Binary alloy on the fcc lattice, with V₁ and W

The infinite fcc lattice consists of the integer points (x, y, z) with x + y + z even, with metric R² = x² + y² + z². Each site has an occupation n = 0 or 1, and H = Σ V nᵢnⱼ + Σ W nᵢnⱼnₖ, counting each pair once, with couplings labelled by symmetry class. A solute atom has n = 1, and a host atom n = 0. W acts on every image of the right triangle (0,0,0), (2,0,0), (1,1,0) (12 per site).

class | R² | example | pairs per site
1 | 2 | (0,0,0) to (1,1,0) | 6

Bound the least energy per site E₀ at each concentration θ from 0 to 1, for (V₁, W) = (6, −1), (−10, 3), (8, 1), (3, 1) and (4, 1).

With spatial averages θ = ⟨n⟩, P = ⟨nᵢnⱼ⟩ and T = ⟨nᵢnⱼnₖ⟩, the energy per site is E = 6V₁P₁ + 12WT. An inequality that holds in every state of a small cluster can be averaged over all the cluster's symmetry images. That makes it a linear constraint on these moments in any configuration, periodic or not. Below, a, b, c, … are the values on a cluster's sites, in order, and brackets give the classes of their pairs. Coexisting domains of two structures attain the chord between their points (θ, E). Kanamori's method proves a chord to be E₀ by writing E minus the chord as a sum of nonnegative terms.

For (6, −1), E = 36P₁ − 12T. A search of periodic cells suggests these structures, with moments (θ, P₁, T):
I: the pure host; (0, 0, 0); E = 0
II: solute atoms only at (0,0,0), with periods (2,0,0), (0,2,0), (0,0,2) (4-site cell, L1₂ order); (1/4, 0, 0); E = 0
III: solute atoms only where y ≡ 0 mod 2 (2-site cell, L1₀ order); (1/2, 1/6, 1/6); E = 4
IV: host atoms only at (0,0,0), with periods (2,0,0), (0,2,0), (0,0,2) (4-site cell, L1₂ order); (3/4, 1/2, 1/2); E = 12
V: the pure solute; (1, 1, 1); E = 24

On the right triangle a (0,0,0), b (2,0,0), c (1,1,0) [ac, bc in class 1; abc in T], ⟨ac(1−b) + bc(1−a)⟩ = 2P₁ − 2T, so L₁ = P₁ − T ≥ 0.
Chord I–II is exact, as E = 12L₁ + 24P₁ ≥ 0.
On the regular tetrahedron a (0,0,0), b (1,1,0), c (1,0,1), d (0,1,1) [all pairs in class 1], the integer N = a+b+c+d has ⟨N⟩ = 4θ and ⟨N²⟩ = 4θ + 12P₁, so (N−1)(N−2) ≥ 0 gives L₂ = 1 − 4θ + 6P₁ ≥ 0.
Chord II–III is exact, as E − (16θ − 4) = 12L₁ + 4L₂ ≥ 0.
On the sites of L₂, N = a+b+c+d has ⟨N⟩ = 4θ and ⟨N²⟩ = 4θ + 12P₁, so (N−2)(N−3) ≥ 0 gives L₃ = 3 − 8θ + 6P₁ ≥ 0.
Chord III–IV is exact, as E − (32θ − 12) = 12L₁ + 4L₃ ≥ 0.
On (0,0,0), (1,1,0) [in class 1], L₄ = ⟨(1−a)(1−b)⟩ = 1 − 2θ + P₁ ≥ 0.
Chord IV–V is exact, as E − (48θ − 24) = 12L₁ + 24L₄ ≥ 0.

The formation energies E − 24θ are −6 (II), −8 (III) and −6 (IV). A linear program at fixed θ also bounds E₀, starting from the range that the one-site moment leaves each term alone (Fréchet's inequalities). The table gives its bound at the θ of II, III and IV as larger clusters are admitted, and the worst gap there, relative to the 7/2 by which III beats a random arrangement with the same θ, which has E = 15/2.

θ | 1/4 | 1/2 | 3/4 | gap
each term alone (Fréchet) | −3 | −6 | 9 | 286%
plus L on ≤ 3 sites | 0 | 0 | 12 | 114%
plus L on ≤ 4 sites | 0 | 4 | 12 | 0

For (−10, 3), E = −60P₁ + 36T. The candidates are:
I: θ = 0, E = 0
VI: solute atoms only where x + y − z ≡ 0 mod 4 (2-site cell, L1₁ order); (1/2, 1/4, 0); E = −15
VII: host atoms only where 3x + 5y − z ≡ 0, 4 mod 12 (6-site cell, space group C2/m); (2/3, 5/12, 1/6); E = −19
VIII: host atoms only where 3x + 5y − z ≡ 0 mod 12 (6-site cell, space group C2/m); (5/6, 2/3, 1/2); E = −22
V: θ = 1, E = −24

On the sites of L₁, L₅ = ⟨c(1−a)(1−b)⟩ = θ − 2P₁ + T ≥ 0.
Chord I–VI is exact, as E + 30θ = 30L₅ + 6T ≥ 0.
On the square a (1,−1,0), b (0,0,0), c (2,0,0), d (1,1,0), add these lines, whose means follow the arrows:
  −(a + b + c + d) → −4θ
  abc + abd + acd + bcd → 4T
Over 2⁴ states the least sum is −2, so L₆ = 1 − 2θ + 2T ≥ 0.
Chord VI–VII is exact, as E − (−24θ − 3) = 30L₅ + 3L₆ ≥ 0.
On the regular octahedron a (1,0,−1), b (1,−1,0), c (0,0,0), d (2,0,0), e (1,1,0), f (1,0,1), add:
  −10(a + b + c + d + e + f) → −60θ
  2(ab + ac + ad + ae + bc + bd + bf + ce + cf + de + df + ef) → 24P₁
  abe + abf + acd + acf + adf + aef + bcd + bce + bde + bef + cde + cdf → 12T
Over 2⁶ states the least sum is −28, so L₇ = 7 − 15θ + 6P₁ + 3T ≥ 0.
Chord VII–VIII is exact, as E − (−18θ − 7) = 33L₅ + L₇ ≥ 0.
Chord VIII–V is exact, as E − (−12θ − 12) = 12L₄ + 36L₅ ≥ 0.
The formation energies E + 24θ are −3 (VI), −3 (VII) and −2 (VIII). At θ = 1/2 the linear program's bound, with Fréchet's inequalities always kept, drops from −15 to −30 without L₅. No other single L matters there.

For (8, 1), E = 48P₁ + 12T. The candidates are:
I: θ = 0, E = 0
II: θ = 1/4, E = 0
IX: solute atoms only where x − z ≡ 0 mod 3 (3-site cell, space group Immm); (1/3, 1/18, 0); E = 8/3
X: solute atoms only where 2x + z ≡ 0, 1 mod 4 (4-site cell, chalcopyrite-like order); (1/2, 1/6, 1/12); E = 9
XI: host atoms only where x − z ≡ 0 mod 3 (3-site cell, space group Immm); (2/3, 7/18, 2/9); E = 64/3
XII: host atoms only where 2x + z ≡ 0 mod 4 (4-site cell, D0₂₂ order); (3/4, 1/2, 5/12); E = 29
VIII: θ = 5/6, E = 38
V: θ = 1, E = 60

Chord I–II is exact, as E = 48P₁ + 12T ≥ 0.
Chord II–IX is exact, as E − (32θ − 8) = 8L₂ + 12T ≥ 0.
On a (0,0,0), b (2,0,0), c (1,1,0), d (0,2,0), e (2,2,0), f (1,0,1), g (0,1,1), k (2,1,1), l (1,2,1), m (1,1,2), add:
  −2(a + b + d + e + m) − 5(f + g + k + l) − 8c → −38θ
  3(cf + cg + ck + cl) + 2(ac + af + ag + bc + bf + bk + cd + ce + dg + dl + ek + el + fg + fk + gl + kl) + fm + gm + km + lm → 48P₁
  2(cfl + cgk) + cfm + cgm + ckm + clm + fgk + fgl + fkl + gkl → 12T
Over 2¹⁰ states the least sum is −10, so L₈ = 5 − 19θ + 24P₁ + 6T ≥ 0.
Chord IX–X is exact, as E − (38θ − 10) = 2L₈ ≥ 0.
On the sites of L₇, add:
  −7(a + b + c + d + e + f) → −42θ
  2(ab + ac + ad + ae + bc + bd + bf + ce + cf + de + df + ef) → 24P₁
  abe + abf + acd + acf + adf + aef + bcd + bce + bde + bef + cde + cdf → 12T
Over 2⁶ states the least sum is −16, so L₉ = 8 − 21θ + 12P₁ + 6T ≥ 0.
Chord X–XI is exact, as E − (74θ − 28) = 4L₃ + 2L₉ ≥ 0.
Chord XI–XII is exact, as E − (92θ − 40) = 4L₃ + 4L₇ ≥ 0.
Chord XII–VIII is exact, as E − (108θ − 52) = 24L₄ + 4L₇ ≥ 0.
Chord VIII–V is exact, as E − (132θ − 72) = 72L₄ + 12L₅ ≥ 0.
The formation energies E − 60θ are −15 (II), −52/3 (IX), −21 (X), −56/3 (XI), −16 (XII) and −12 (VIII).

For (3, 1), E = 18P₁ + 12T. The candidates are:
I: θ = 0, E = 0
II: θ = 1/4, E = 0
IX: θ = 1/3, E = 1
X: θ = 1/2, E = 4
VII: θ = 2/3, E = 19/2
VIII: θ = 5/6, E = 18
V: θ = 1, E = 30

Chord I–II is exact, as E = 18P₁ + 12T ≥ 0.
Chord II–IX is exact, as E − (12θ − 3) = 3L₂ + 12T ≥ 0.
On a cluster of 19 sites, optimized weights (not listed), checked on all 2¹⁹ states, give L₁₀ = 7 − 25θ + 24P₁ + 18T ≥ 0.
Chord IX–X is exact, as E − (18θ − 5) = (1/3)L₂ + (2/3)L₁₀ ≥ 0.
On the sites of L₇, add:
  −4(a + b + c + d + e + f) → −24θ
  ab + ac + ad + ae + bc + bd + bf + ce + cf + de + df + ef → 12P₁
  abe + abf + acd + acf + adf + aef + bcd + bce + bde + bef + cde + cdf → 12T
Over 2⁶ states the least sum is −9, so L₁₁ = 3 − 8θ + 4P₁ + 4T ≥ 0.
Chord X–VII is exact, as E − (33θ − 25/2) = L₉ + (3/2)L₁₁ ≥ 0.
Chord VII–VIII is exact, as E − (51θ − 49/2) = (3/2)L₅ + (7/2)L₇ ≥ 0.
Chord VIII–V is exact, as E − (72θ − 42) = 42L₄ + 12L₅ ≥ 0.
The formation energies E − 30θ are −15/2 (II), −9 (IX), −11 (X), −21/2 (VII) and −7 (VIII).

For (4, 1), E = 24P₁ + 12T. The candidates are:
I: θ = 0, E = 0
II: θ = 1/4, E = 0
IX: θ = 1/3, E = 4/3
X: θ = 1/2, E = 5
XI: θ = 2/3, E = 12
VIII: θ = 5/6, E = 22
V: θ = 1, E = 36

Chord I–II is exact, as E = 24P₁ + 12T ≥ 0.
Chord II–IX is exact, as E − (16θ − 4) = 4L₂ + 12T ≥ 0.
Chord IX–X is exact, as E − (22θ − 6) = (4/3)L₂ + (2/3)L₁₀ ≥ 0.
Chord X–XI is exact, as E − (42θ − 16) = 2L₉ ≥ 0.
Chord XI–VIII is exact, as E − (60θ − 28) = 4L₇ ≥ 0.
Chord VIII–V is exact, as E − (84θ − 48) = 48L₄ + 12L₅ ≥ 0.
The formation energies E − 36θ are −9 (II), −32/3 (IX), −13 (X), −12 (XI) and −8 (VIII).

The searches whose results were kept took 3 s.